Cutting a 15-site piece of the square lattice into fragments: lower bounds in the extended Hubbard model

The sites, with one orbital each, lie on a square grid:

 1   2   3   4   5
 6   7   8       9  10
11  12  13  14  15

The 19 nearest-neighbour bonds are 1–2–3–4–5, 6–7–8, 9–10, 11–12–13–14–15, 1–6, 2–7, 3–8, 5–9, 6–11, 7–12, 8–13 and 9–15. The Hamiltonian is H = −t Σ hᵢⱼ + U Σ nᵢ↑nᵢ↓ + V Σ (nᵢ − 1)(nⱼ − 1), where hᵢⱼ = Σσ (c†ᵢσ cⱼσ + h.c.) hops along a bond. Here t = 1, U = 6 and V = 2 on the bonds, so energies are in units of t.

We bound E₀, the lowest energy of this finite lattice model with 13 electrons, using interacting pieces of at most six sites.

Bounds are rounded outwards (lower ones down, upper ones up, after a tiny safety margin that can shift even round values). Gaps and percentages come from the printed numbers.

From above, the best determinant found gives −10.241 and a matrix-product state of bond dimension 200 gives E₀ ≤ −12.363, with a hopping energy of −16.5. For a lower bound, put xᵢ = nᵢ − 1 and qᵢ = xᵢ²/2. Since Σxᵢ = −2, the on-site terms equal 6Σqᵢ − 6, and any multiple μ(Σxᵢ + 2) can be subtracted. If H is cut into pieces, E₀ is at least the sum of their lowest eigenvalues, each taken over all electron numbers N and spins S (Anderson's bound).

Start with the bonds. Each term is shared equally among those of the 19 pieces that contain it. Here μ = −4.2, which leaves a constant of 2.4. Like pieces share a row.

piece | how many | N, S | energy ≥
−h₁₂ + 3q₁ + 2q₂ + 2.1x₁ + 1.4x₂ + 2x₁x₂ | 8 | 2, 0 | −1.860
−h₂₃ + 2(q₂ + q₃) + 1.4(x₂ + x₃) + 2x₂x₃ | 4 | 2, 0 | −2.001
−h₂₇ + 2q₂ + 1.5q₇ + 1.4x₂ + 1.05x₇ + 2x₂x₇ | 4 | 2, 0 | −2.164
−h₄₅ + 3(q₄ + q₅) + 2.1(x₄ + x₅) + 2x₄x₅ | 2 | 1, 1/2 | −1.601
−h₉,₁₀ + 2q₉ + 6q₁₀ + 1.4x₉ + 4.2x₁₀ + 2x₉x₁₀ | 1 | 2, 0 | −1.985

So E₀ ≥ 2.4 − 8×1.860 − 4×2.001 − 4×2.164 − 2×1.601 − 1.985 = −34.327. The pieces' ground states disagree: ⟨q₉⟩ is 0.242 in {5, 9} but 0.298 in {9, 10} (the symmetry-averaged trial state has 0.147). Moving a little of a term to the piece where it contributes the higher energy raises the sum.

The next table tunes the shares, then adds a free-electron piece that spans the whole graph (its minimum is −Σ|one-electron levels|), and then lets overlapping pieces trade terms Sᵢ·Sⱼ, xᵢxⱼ and longer hops that cancel in the sum. Each entry has its own tuned μ. A piece that lies inside a larger one is dropped. A linking piece is a bond that those rings miss, with its neighbours if that makes at most six.

pieces | how many | sites in each | equal | tuned | free piece | trades | gap/hopping energy | seconds
bonds | 19 | 2 | −34.27 | −33.46 | −19.83 | −19.83 | 45% | 0.7
stars (a site and its neighbours) | 14 | 3–5 | −20.87 | −17.00 | −16.62 | −16.07 | 22% | 2.2
connected triples | 33 | 3 | −24.41 | −21.57 | −18.15 | −17.60 | 32% | 3.0
squares with linking pieces | 10 | 4–5 | −17.94 | −15.40 | −15.38 | −15.13 | 17% | 2.6
connected sets of four | 57 | 4 | −22.97 | −15.81 | −15.78 | −15.46 | 19% | 24
fused squares (joined in pairs where they share a bond) with linking pieces | 10 | 4–6 | −17.07 | −14.60 | −14.60 | −14.27 | 12% | 13

For the fused squares with linking pieces, the three steps remove 52%, 0% and 7% of the equal shares' gap.

Here is a whole certificate on the fused squares with linking pieces, with the shares from the column “tuned” rounded. Here μ = −1.95, which leaves a constant of −2.1. Copies are images under the symmetry (1↔11, 2↔12, 3↔13, 4↔14, 5↔15). A piece's slack is its mean in the symmetry-averaged trial state less its bound.

piece | copies | N, S | energy ≥ | slack
−0.5h₁₂ − 0.35(h₁₆ + h₃₈) − 0.4h₂₃ − 0.6h₂₇ − 0.2h₆₇ − 0.25h₇₈ + 2.65q₁ + 3.85q₂ + 0.75(q₃ + q₆ + q₈) + 1.6q₇ + 0.9x₁ + 1.25x₂ + 0.25x₃ + 0.2(x₆ + x₈) + 0.55x₇ + 1.65x₁x₂ + 0.2x₁x₆ + 0.9x₂x₃ + x₂x₇ − 0.1x₃x₈ + 0.55x₆x₇ + 0.6x₇x₈ | 2 | 5, 1/2 | −1.674 | 0.329
−0.5(h₁₂ + h₁₁,₁₂) − 0.65(h₁₆ + h₆,₁₁) − 0.25(h₂₇ + h₇,₁₂) − 0.6h₆₇ + 3.35(q₁ + q₁₁) + 0.95(q₂ + q₁₂) + 4.5q₆ + 1.4q₇ + 1.05(x₁ + x₁₁) + 0.25(x₂ + x₁₂) + 1.55x₆ + 0.4x₇ + 0.35(x₁x₂ + x₁₁x₁₂) + 1.8(x₁x₆ + x₆x₁₁) + 0.55(x₂x₇ + x₇x₁₂) + 0.9x₆x₇ | 1 | 5, 1/2 | −2.057 | 0.260
−0.35(h₂₃ + h₃₈) − 0.95h₃₄ − 0.65h₄₅ + 0.7q₂ + 4.55(q₃ + q₄) + 1.65q₅ + 0.75q₈ + 0.3x₂ + 1.4x₃ + 1.35x₄ + 0.65x₅ + 0.35x₈ + 1.2x₂x₃ + 1.85x₃x₄ + 1.25x₃x₈ + 0.95x₄x₅ | 2 | 4, 0 | −1.731 | 0.372
−0.25(h₂₃ + h₁₂,₁₃) − 0.15(h₂₇ + h₇,₁₂) − 0.3(h₃₈ + h₈,₁₃) − 0.5h₇₈ + 0.5(q₂ + q₁₂) + 0.65(q₃ + q₁₃) + 1.4q₇ + 3q₈ + 0.15(x₂ + x₁₂) + 0.25(x₃ + x₁₃) + 0.45x₇ + 0.85x₈ − 0.1(x₂x₃ + x₁₂x₁₃) + 0.45(x₂x₇ + x₇x₁₂) + 0.85(x₃x₈ + x₈x₁₃) + 0.8x₇x₈ | 1 | 5, 1/2 | −1.273 | 0.370
−0.05(h₃₄ + h₅₉) − 0.1h₄₅ + 0.05(q₃ + q₉) + 0.5(q₄ + q₅) + 0.05(x₃ + x₉) + 0.15(x₄ + x₅) + 0.15(x₃x₄ + x₄x₅) + 0.1x₅x₉ | 2 | 3, 1/2 | −0.175 | 0.037
−0.25h₄₅ − 0.6h₅₉ − 0.5h₉,₁₀ − 0.35h₉,₁₅ + 0.95q₄ + 2.95(q₅ + q₉) + 3q₁₀ + 0.9q₁₅ + 0.45x₄ + 0.9x₅ + 0.925x₉ + 0.975x₁₀ + 0.25x₁₅ + 0.9x₄x₅ + 1.15x₅x₉ + x₉x₁₀ + 0.75x₉x₁₅ | 2 | 4, 0 | −1.089 | 0.150

So E₀ ≥ −2.1 − 2×1.674 − 2.057 − 2×1.731 − 1.273 − 2×0.175 − 2×1.089 = −14.768. The slacks of all copies add up to 2.406, which is this certificate's gap up to rounding, and 31% of that lies in the piece on {2, 3, 4, 5, 8} and its image. The best entry in the table of all the cuts gives −14.27 ≤ E₀ ≤ −12.363.